Bose–Hubbard model on the hexagonal close-packed lattice at filling 1/2

Each site of the infinite hexagonal close-packed lattice holds any number of bosons, n = b†b. A site has 6 in-plane bonds and 6 interlayer bonds.
H = −Σ_in-plane K_ij − Σ_interlayer K_ij + Σ u_i, with K_ij = b_i†b_j + h.c. and u = 8n(n − 1).
Bound e, the lowest energy per site at mean density ⟨n⟩ = 1/2.

Bounds and percentage ranges are rounded outwards (lower ends down, upper ends up). Gaps and other percentages come from the printed numbers.

Anderson's bound writes H as a sum of overlapping cluster Hamiltonians h, each at least its lowest level. A chemical potential handles the density: replacing u by v = u + 5.3n shifts e by 2.65. Each h conserves N = Σ n, so small N can be diagonalized (levels at or near the minimum are rounded down, to certified floors). For the tail of large N, h is bounded by a sum of one-site floors, since ±K_ij ≤ n_i + n_j.
An in-plane bond has h = −K₁₂ + (1/12)(v₁ + v₂). On |1, 1⟩, |2, 0⟩ (symmetrized) it is [53/60, −2; −2, 133/60]. For N = 0…2 the lowest levels are 0, −0.5584, −0.5582. For whole n the floor is (2/3)n² − 1.225n ≥ 0.7n − 151/120 on each end, so h ≥ 0.7N − 151/60, which is at least −0.4167 from N = 3 on.
An interlayer bond has the same h as an in-plane bond.
So e ≥ −2.65 + 3 × (−0.5584) + 3 × (−0.5584) ≥ −6.001.

For the star of bonds around a site, let h be 0.52u + 3.47n at the centre, plus the mean of 0.24u + 1.73n − 3K over its 6 in-plane neighbours, plus the mean of 0.24u + 1.73n − 3K over its 6 interlayer neighbours. For N = 0…9 the lowest levels are 0, −0.473, −0.815, −1.064, −1.24, −1.352, −1.4064, −1.4057, −1.352, −1.247, and none is below −1.090 from there to N = 21. For whole n the floor is 4.16n² − 6.69n ≥ 0.44n − 2.97 on the centre, 0.32n² − (319/600)n ≥ 0.44n − 199/300 on each of 6 tips and 0.32n² − (319/600)n ≥ 0.44n − 199/300 on each of 6 tips, so h ≥ 0.44N − 10.93, which is at least −1.25 from N = 22 on. The stars add up to H with u replaced by u + 6.93n, so e ≥ −3.465 − 1.4064 ≥ −4.872.

Trial states bound e from above. The best Gutzwiller product of one-site states that was found has probabilities P(0), P(1), … ≈ 0.551, 0.399, 0.048, 0.002, <0.001, … with |⟨b⟩| = 0.68. From its unrounded amplitudes, on-site energy 0.85 and hopping −5.558 give e ≤ −4.708. Products of clusters of 2 sites, holding 1/6 of the interlayer bonds, give −4.710. Those of 3 sites, holding 1/9 of the in-plane bonds and 2/9 of the interlayer bonds, give −4.712. Those of 4 sites, holding 1/4 of the in-plane bonds and 1/4 of the interlayer bonds, give −4.715.

In the table, a cluster's bonds first have equal weights within a class, each with its share of its ends. Then each u, n and bond gets its own weight. The chemical potential is optimized for every entry. Sectors up to the listed N are certified one by one, on symmetric states, which hold the lowest level by Perron–Frobenius. A 4-clique is four mutually bonded sites. Gaps from the reweighted bounds to −4.715 are relative to T = 5.56, the size of the hopping energy in the cluster product.
clusters | sites | N ≤ | states in the largest sector | e ≥ (equal) | e ≥ (reweighted) | gap | seconds
bonds | 2, 2 | 24 | 13 | −6.001 | −6.001 | 23% | 0.2
triangles | 3, 3, 3 | 5 | 12 | −5.340 | −5.334 | 11% | 0.2
4-cliques | 4 | 6 | 23 | −5.292 | −5.292 | 10% | 0.07
stars | 13 | 22 | 103823 | −4.873 | −4.871 | 2.8% | 47

For the stars, leaving the weights of n or of u unoptimized gives −4.872 or −4.872. With all weights free, also making equivalent sites agree on every P(n) up to n = 4 adds nothing visible. At the reweighted optimum (−4.871) the 13-site cluster has N = 6 and 7 with weights 0.50 and 0.50, and P(n) ≈ 0.546, 0.410, 0.043, 0.001, <0.001, … on a site of degree 12, against 0.551, 0.400, 0.047, 0.002, <0.001, … in the cluster product. Thus −4.871 ≤ e ≤ −4.715, and the Gutzwiller bound is too high by 0.12% to 3.0% of T.

With the hopping scaled by s, using reweighted 4-cliques:
s | e ≥ | Gutzwiller e ≤ | its largest |⟨b⟩|
1/4 | −1.146 | −0.896 | 0.59
1/2 | −2.465 | −2.047 | 0.64
3/4 | −3.859 | −3.341 | 0.67
5/4 | −6.745 | −6.114 | 0.69
3/2 | −8.212 | −7.543 | 0.69
2 | −11.166 | −10.443 | 0.70
As e is concave in s, the true hopping energy at s = 1 is at least (−11.166 + 4.715)/1 = −6.451 and at most (−4.715 + 1.146)/0.75 < −4.758.